How low can the lattice energy of rigid-ion NaGdO₂ be, over all crystal structures?

Ions are modelled as classical hard spheres with central point charges: Na⁺ of radius 1 Å, Gd³⁺ of radius 1 Å and O²⁻ of radius 1.4 Å. Two ions that don't overlap have the energy Z_i Z_j/r, with r in Å, so the unit is e²/(4πε₀ Å), about 14.4 eV. The radii only define a model, which needn't reproduce a real compound. Bound E₀, the infimum of the Ewald energy per formula unit over all periodic arrangements with the composition NaGdO₂, at any density and with any cell.

Bounds are rounded outwards (lower ones down, upper ones up), and the separate crystals' energies up. Gaps come from the printed bounds, as does the final percentage saved, which is rounded up.

Onsager spreads each charge over its ion's surface. By Newton's theorem no pair energy changes, and the total with the self-energies Z²/(2R) is a nonnegative field energy. So E₀ ≥ −(1/1 + 9/1 + 8/1.4)/2 ≈ −(1 + 9 + 5.7143)/2 ≥ −7.86. Shells of like sign may overlap, since that only lowers their repulsion. So the cations' shells can grow by δ if the anions' shrink by δ. The best δ solves 1/(1 + δ)² + 9/(1 + δ)² = 8/(1.4 − δ)², and δ = 0.27 gives E₀ ≥ −(1/1.27 + 9/1.27 + 8/1.13)/2 ≈ −(0.7874 + 7.0866 + 7.0796)/2 ≥ −7.48.

The contact distances are Na–Na 2, Na–Gd 2, Na–O 2.4, Gd–Gd 2, Gd–O 2.4, O–O 2.8, and the radius ratios are 0.71 and 0.71. Each structure type (or its antitype) below has its free parameters tuned within a range and is shrunk until ions touch. Only the nearest shells are listed.
type | O around Na | O around Gd | touching, to 0.5% | volume (Å³) | E, at most
γ-LiFeO₂ (c/a = 2.3) | 4 at 2.40, 2 at 3.06 | 6 at 2.40, 8 at 4.55 | Na–O, Gd–O | 61.7 | −6.305
α-NaFeO₂ (c/a = 3.8) | 6 at 2.40, 2 at 3.46 | 6 at 2.40, 2 at 3.46 | Na–O, Gd–O | 53.1 | −6.273
chalcopyrite (c/a = 2.1) | 4 at 2.40, 8 at 4.54 | 4 at 2.40, 8 at 4.54 | Na–O, Gd–O | 85.0 | −5.882
The first is I4₁/amd (origin choice 1) with a = 4.755 and c/a = 2.297, Gd at (0, 0, 0), Na at (0, 0, 1/2), O at (0, 0, 0.22). Separate crystals, (1/2) Na₂O (fluorite type, −2.099 each) + (1/2) Gd₂O₃ (corundum type, −10.427 each), give −6.263.
The γ-LiFeO₂ type lies 1.175 above the better smearing bound. No shells overlap in it, so all of that is field energy.

More generally, replace each pair energy by a smooth h_ij(r) that is no larger beyond contact. If the matrix of Fourier transforms ĥ_ij(k) is positive semidefinite, the sum of h over all pairs and self-pairs is a sum of squares over k, so E₀ ≥ −[h_NaNa(0) + h_GdGd(0) + 2h_OO(0)]/2. A semidefinite program takes h_ij as a Gaussian-smoothed pair energy plus a polynomial in r² times a Gaussian, and interval arithmetic verifies it. Its dual is the relaxed optimum, a set of neighbour shells (uncertified, and counted only above 0.02 neighbours) that no crystal need have. Gaps are relative to the best lattice energy found.
method | O touching Na | O touching Gd | h_NaNa(0), h_GdGd(0), h_OO(0) | lower bound | gap | seconds (per Gaussian width)
ionic radii | – | – | 1.000, 9.000, 2.857 | −7.86 | 25% | –
shifted radii | – | – | 0.787, 7.087, 3.540 | −7.48 | 19% | –
degree 3 | 3.61 | 10.8 | 0.727, 6.544, 3.136 | −6.772 | 7.4% | 1.2
degree 7 | 3.32 | 9.96 | 0.7106, 6.3954, 3.1264 | −6.680 | 5.9% | 3.2
degree 15 | 3.29 | 9.87 | 0.709, 6.378, 3.128 | −6.672 | 5.8% | 5.8
Degree 23 gave no better verified bound. So −6.672 ≤ E₀ ≤ −6.305.

nearest shells | relaxed optimum | γ-LiFeO₂ type
Na around Na | 7.59 at 3.27, 11.3 at 4.69 | 4 at 3.62, 4 at 4.76
Gd around Na | 1.05 at 3.27, 3.73 at 6.12 | 4 at 3.36, 4 at 3.62
O around Na | 3.29 at 2.40, 9.62 at 4.61 | 4 at 2.40, 2 at 3.06
Gd around Gd | 10.4 at 3.27, 11.3 at 4.69 | 4 at 3.62, 4 at 4.76
O around Gd | 9.87 at 2.40, 28.8 at 4.61 | 6 at 2.40, 8 at 4.55
O around O | 9.81 at 2.97, 16.6 at 4.47 | 2 at 3.16, 4 at 3.43
Without the hard cores between like charges, the gap grows by less than a hundredth of itself.

So forming NaGdO₂ from the separate crystals above can save at most 6.6% of their lattice energy.